Error bounds on the C3–C4 π bond order in furazan

Furazan, C₂H₂N₂O, is the planar ring O–N–CH–CH–N, numbered 1 to 5 in that order. The ring atoms lie on a circle in the yz plane, with z pointing from its centre to O1 and numbers increasing from +z towards +y, and outside bonds are radial. Its bonds, and their symmetric copies, are O1–N2 = 1.36, N2–C3 = 1.30, C3–C4 = 1.44 and C–H = 1.09 Å. Ĥ is the Coulomb Hamiltonian of 6 π electrons (30 more are frozen) in 5 orbitals: π₁² π₂² π₃² of Hartree–Fock (RHF) in cc-pVDZ, and the 2 virtual π combinations closest to the STO-3G space. Its rounded integrals define a finite-basis problem, not the continuum one. Energies are in mEh, with totals counted from E(RHF) = −260.562 Eh. The Fock levels are π₁ −695 (54% on O1), π₂ −452 (34% on O1), π₃ −431 (36% each on N2 and N5), π₄ 167 (30% each on N2 and N5) and π₅ 299 (36% each on C3 and C4). Percentages are uncertified weights of orbitals on atoms and, below, of vectors in excitations i → a of the RHF determinant (only the largest are listed).

ψ is the lowest of 28 ¹A₁ states (in C₂v), and A is the C3–C4 π bond order, ½(u†v + v†u) summed over spin, for their atomic p_x orbitals u and v. Operators are projected on these states. Atomic orbitals are the valence STO-3G functions, projected on the active orbitals and Löwdin-orthogonalized. Enclose ⟨A⟩ in ψ from the means E, a and standard deviations σ, Δ of Ĥ, A in trial states φ: the normalized Møller–Plesset wavefunctions through a given order. A sharp floor under the second level may be used. Bounds are rounded outwards. Widths are taken from the printed bounds; other table entries, intermediate steps and diagnostics use unrounded values.

As an exception, ratios quoted in the text come from the printed numbers. Bounds on sin θ are rounded up, and the worst-case cos θ down.

The one-electron matrix of A has the rounded eigenvalues −0.5, 0 (×3), 0.5. Filling the unrounded ones from either end with 3 pairs gives A₋ = −1 ≤ A ≤ A₊ = 1. Shell by shell, RHF gives 2×0.0649 (π₁) + 2×0.2914 (π₂) − 2×0.1354 (π₃) ≈ 0.442. The determinant's Δ² = 2×0.222² (π₃ → π₅) + 2×0.205² (π₂ → π₄) + 2×0.0965² (π₁ → π₄) ≈ 0.45², and its σ² = 224² is 23% π₂ π₃ → π₄ π₅, 20% π₃² → π₄² and 14% π₁ π₃ → π₄ π₅. The second ¹A₁ level (46% π₂ → π₄), rounded down, is β = 251. A verified Cholesky factorization of Ĥ − β plus a rank-one term proves that only ψ lies below it (this step needs the whole matrix, and is not timed below).

Write ψ = φ cos θ + χ sin θ, with χ ⊥ φ. Any admixture of levels above β adds to the spread of φ's energy, so (Temple, Eckart) tan θ ≤ σ/(β − E), which for order 1 is 96.79/(251 + 49.2): at worst, sin θ = 0.3069 and cos θ = 0.9517. If B ⪰ 0 has mean b in φ, Cauchy–Schwarz gives ⟨B⟩ ≥ ⟨ψ|B|φ⟩²/b ≥ (b cos θ − Δ sin θ)²/b for a positive bracket (Weinhold). Here a = 0.437 and Δ = 0.4622. For B = A + 1 the bracket is 1.437×0.9517 − 0.4622×0.3069 = 1.226, so ⟨A⟩ ≥ −1 + 1.226²/1.437 ≈ 0.04. For B = 1 − A the bracket is 0.563×0.9517 − 0.4622×0.3069 = 0.394, so ⟨A⟩ ≤ 1 − 0.394²/0.563 ≈ 0.73.

The same steps for each trial state, with the milliseconds taken to find it, give:
φ | dimension | ms | E | σ | a | Δ | sin θ ≤ | lower | upper
RHF | 1 | <0.1 | 0.0 | 224 | 0.442 | 0.448 | 0.666 | −0.58 | 0.98
order 1 | 16 | <0.1 | −49.2 | 96.8 | 0.437 | 0.462 | 0.307 | 0.04 | 0.73
order 2 | 28 | <0.1 | −58.8 | 48.1 | 0.427 | 0.477 | 0.154 | 0.25 | 0.58
order 3 | 28 | 0.1 | −61.1 | 25.1 | 0.419 | 0.487 | 0.0802 | 0.33 | 0.50
order 4 | 28 | 0.1 | −61.7 | 13.0 | 0.415 | 0.493 | 0.0415 | 0.372 | 0.457
order 6 | 28 | 0.2 | −61.8 | 3.15 | 0.413 | 0.497 | 0.0101 | 0.402 | 0.423
order 8 | 28 | 0.2 | −61.8 | 0.651 | 0.4130 | 0.498 | 0.00208 | 0.4109 | 0.4151

The RHF value, 0.44183, is first excluded by order 6, and order 8 proves that correlation in this space lowers ⟨A⟩ by 0.0267 to 0.0310. The width at order 8 is 15% of 0.0284, the distance from RHF's 0.4418 to the uncertified true 0.4134.

Diagonalization (uncertified) gives E₀ = −61.85 and ⟨A⟩ = 0.41345, and locates the slack. For some of the trial states, the table compares the bound on sin θ that an exact E₀ would allow with the true value, and then shows what the error χ is made of and how much it changes ⟨A⟩:
φ | E − E₀ | Eckart's √((E − E₀)/(β − E₀)) | true sin θ | χ | unsigned cosine of χ and (A − a)φ | linear term, sin 2θ ⟨χ, Aφ⟩ | ⟨A⟩ − a
order 1 | 13 | 0.21 | 0.13 | 88% doubles | 0.16 | −0.020 | −0.023
order 2 | 3.1 | 0.100 | 0.067 | 78% doubles | 0.19 | −0.012 | −0.013
order 3 | 0.78 | 0.051 | 0.034 | 69% doubles | 0.17 | −0.0055 | −0.0056
order 4 | 0.20 | 0.026 | 0.017 | 62% doubles | 0.099 | −0.0016 | −0.0017
order 6 | 0.011 | 0.0059 | 0.0039 | 54% doubles | 0.13 | 0.00051 | 0.00051

At order 2, the bound on sin θ is 2.3 times the truth: it allows for an error only 313 above E₀, while the root-mean-square excitation is 719. For order 2, (A − a)φ is 91% singles and χ mainly doubles, and taking the two as parallel overstates the linear term 5.3-fold.

With order 8's sin θ ≤ 0.00208, the same quantity at some other places (* averaged over equivalent places) is bounded too:
place | range | RHF | a | Δ | lower | upper
O1–N2* | [−0.71, 0.71] | 0.3739 | 0.3528 | 0.315 | 0.3514 | 0.3541
N2–C3* | [−1, 1] | 0.8579 | 0.7989 | 0.326 | 0.7974 | 0.8003

This proves the order O1–N2 < C3–C4 < N2–C3.